7 repelling beads joined by 11 springs

Classical beads a to g move in three dimensions. Each of the springs ab, ae, af, bc, bf, cd, cf, de, df, ef, fg has the energy r²/2, and each of the 21 pairs of beads adds 1/r, r being their distance. Springs can cross. Enclose the lowest energy E₀.

Bounds are rounded outwards (lower ones down, upper ones up), the best c down, and energies in other dimensions up. Gaps come from the printed bounds.

For any w > 0, 1/r ≥ m(w) − wr²/2 with m = (3/2)w^(1/3), and equality at w = 1/r³. Giving each pair a weight w leaves Σ m(w) plus a quadratic form in the positions, with the matrix Ω = L − L(w), where L is the springs' graph Laplacian and L(w) that of the weights. So Ω ⪰ 0 proves E₀ ≥ Σ m(w).

Equal weights. The degrees are 3, 3, 3, 3, 3, 6, 1, and det(λ − L) = λ(λ − 1)(λ − 7)(λ² − 7λ + 11)². Its lowest nonzero root, 1, must cover the eigenvalue 7w of L(w), so w = 0.1428 (rounded down) and E₀ ≥ 16.46.

Paths. There are 11, 10 pairs at graph distances D = 1, 2. Try w = c/D³. By Cauchy–Schwarz a pair's r² is at most D times the sum of r² along a shortest path, so it loads each spring there by c/D², shared equally among such paths. The loads, divided by c, are
fg: 1 + 5/4 = 2.25
af bf cf df ef: 1 + 2/4 = 1.5
ab ae bc cd de: 1 + 1/4 = 1.25
Loads up to 1 keep Ω ⪰ 0, so c ≈ 0.4444. The unrounded c gives m ≈ 1.1447, 0.5724 and E₀ ≥ 18.31. Testing Ω directly allows c = 0.5714, for 19.91.

Free weights. E is convex in the Gram matrix of the beads, so its minimum in 6 dimensions is easy to find, and its unrounded distances give the best w, here rounded down.
pairs | D | r | w | m
ab ae bc cd de | 1 | 1.120 | 0.712 | 1.33942
af bf cf df ef | 1 | 1.127 | 0.698 | 1.33059
fg | 1 | 1.412 | 0.355 | 1.06210
ac ad bd be ce | 2 | 1.811 | 0.168 | 0.82768
ag bg cg dg eg | 2 | 2.229 | 0.0903 | 0.67296
Ω has the diagonal 0.452, 0.452, 0.452, 0.452, 0.452, 2.155, 0.194, and exact elimination finds only the positive pivots 0.452, 0.268, 0.267, 0.005, 0.005, 0.0009. So E₀ ≥ 21.9153. Weights of 14 digits (<0.01 s) give 21.920492, and with the best of 150 descents in 3D,
21.920492 ≤ E₀ ≤ 21.920493.

Relative to the upper bound, the gap is 25% with equal weights, 16% with paths, 9.2% with the best c and under 0.0001% with free weights. The relaxed optimum spans 3 dimensions (numerically), with Σx² = 3.44, 2.27, 2.27 along its principal axes. The best energies found in 1D (27.5006) and in 2D (22.6715) obey the same bound.